Ground-state bootstrap of three coupled Kerr oscillators with one-photon driving

Bosonic modes a, b and c have, with no cut-off on the number of quanta,
  H = a†²a² + 2a†a − (a† + a) + b†²b² + 2b†b − (b† + b) + c†²c² + 2c†c − (c† + c) − 0.25a†b†ab − 0.25b†c†bc − 0.25a†c†ac.
Bound its lowest eigenvalue E₀ on both sides.

Bounds, including derived ones, are rounded outwards (lower ones down, upper ones up). Widths and growth factors come from the printed numbers, and keep two significant digits.

Means are taken in a ground state, averaged over (b, c) → (c, b), (a, b) → (b, a) and complex conjugation, so they are real. The equations of motion are
  [a, H] = 2a†a² − 0.25b†ab − 0.25c†ac + 2a − 1
  [b, H] = −0.25a†ab + 2b†b² − 0.25c†bc + 2b − 1
  [c, H] = −0.25a†ac − 0.25b†bc + 2c†c² + 2c − 1
Stationarity, ⟨[O, H]⟩ = 0, gives
  O = a: 2⟨a†a²⟩ − 0.25⟨b†ab⟩ − 0.25⟨c†ac⟩ + 2⟨a⟩ − 1 = 0
  O = a²: 4⟨a†a³⟩ − 0.5⟨b†a²b⟩ − 0.5⟨c†a²c⟩ + 6⟨a²⟩ − 2⟨a⟩ = 0
  O = ab: 1.75⟨a†a²b⟩ + 1.75⟨b†ab²⟩ − 0.5⟨c†abc⟩ + 3.75⟨ab⟩ − ⟨a⟩ − ⟨b⟩ = 0
  O = b: −0.25⟨a†ab⟩ + 2⟨b†b²⟩ − 0.25⟨c†bc⟩ + 2⟨b⟩ − 1 = 0
  O = c: −0.25⟨a†ac⟩ − 0.25⟨b†bc⟩ + 2⟨c†c²⟩ + 2⟨c⟩ − 1 = 0
No operator lowers the ground energy, so ⟨O†[H, O]⟩ ≥ 0:
  O = a: −2⟨a†²a²⟩ + 0.25⟨a†b†ab⟩ + 0.25⟨a†c†ac⟩ − 2⟨a†a⟩ + ⟨a⟩ ≥ 0
  O = a†: 2⟨a†²a²⟩ − 0.25⟨a†b†ab⟩ − 0.25⟨a†c†ac⟩ + 6⟨a†a⟩ − 0.25⟨b†b⟩ − 0.25⟨c†c⟩ − ⟨a⟩ + 2 ≥ 0
  O = a†a: ⟨a⟩ ≥ 0
  O = a†b: 2.25⟨a†²b†a²b⟩ − 2.25⟨a†b†²ab²⟩ + 4.5⟨a†b†ab⟩ − 2.25⟨b†²b²⟩ + ⟨a†ab⟩ − ⟨b†ab⟩ + ⟨b⟩ ≥ 0

By themselves, squares O†O with O above degree 2 add nothing, since their leading terms can't cancel. They count in the rows that impose both ⟨O†O⟩ ≥ 0 and ⟨O†[H, O]⟩ ≥ 0. The table has the least and greatest ⟨H⟩ that the constraints allow, for all O up to a degree, from exactly checked semidefinite duals. The width between them is relative to 0.0372, the best upper bound's gain over the best coherent state, whose energy is about −1.3941.

constraints | free moments | lower | upper | width | seconds
squares only | 28 | −1.43158 | none | — | 0.05
both, degree 2 | 44 | −1.43158 | −1.4293 | 0.061 | 0.2
both, degree 3 | 155 | −1.4312732364 | −1.4312732290 | 2.0×10⁻⁷ | 9

A trial state with 18 oscillator states a mode gives E₀ ≤ −1.4312732362. With constraints left out at degree 3, and a looser tolerance that alone can cost up to 4×10⁻¹⁰, each bound's distance from the opposite end of the best interval, [−1.4312732364, −1.4312732362], grows by the factor in brackets:

restriction | lower | upper
O above degree 2 only annihilates | −1.43158 (×1.5×10⁶) | −1.4293 (×2.7×10⁵)
O above degree 2 has at most one creation operator | −1.431273249 (×64) | −1.4312704 (×380)
no O above degree 2 mixes modes | −1.43158 (×1.5×10⁶) | −1.4293 (×2.7×10⁵)
⟨O†[H, O]⟩ ≥ 0 only to degree 2, stationarity kept | −1.4312732366 (×2.0) | −1.4312721 (×150)
⟨O†O⟩ only to degree 2 | −1.431304 (×1.5×10⁵) | −1.431240 (×4500)

With ⟨H⟩ at most the trial state's energy, the constraints bound other means, beside uncertified values.

mean of | certified at degree 3 | an optimum with squares only
a†a | [0.21263, 0.21264] | 0.21
a†²a² | [0.02255, 0.02256] | 0.022
a† + a | [0.91258, 0.91259] | 0.91
a†² + a² | [0.29262, 0.29263] | 0.29
a†b + b†a | [0.41397, 0.41398] | 0.41
a†b† + ab | [0.43642, 0.43643] | 0.44
a†b†ab | [0.04930, 0.04931] | 0.050

The best coherent state, rounded to a = 0.4, b = 0.4 and c = 0.4, gives E₀ ≤ −1.3824. The ratio ⟨a†²a²⟩/⟨a†a⟩² is in [0.4987, 0.4990], so the number distribution is narrower than Poisson's. The variance of a + a† is in [0.8850, 0.8852], below the vacuum's 1. The covariance of a†a and b†b is positive, in [0.004084, 0.004099].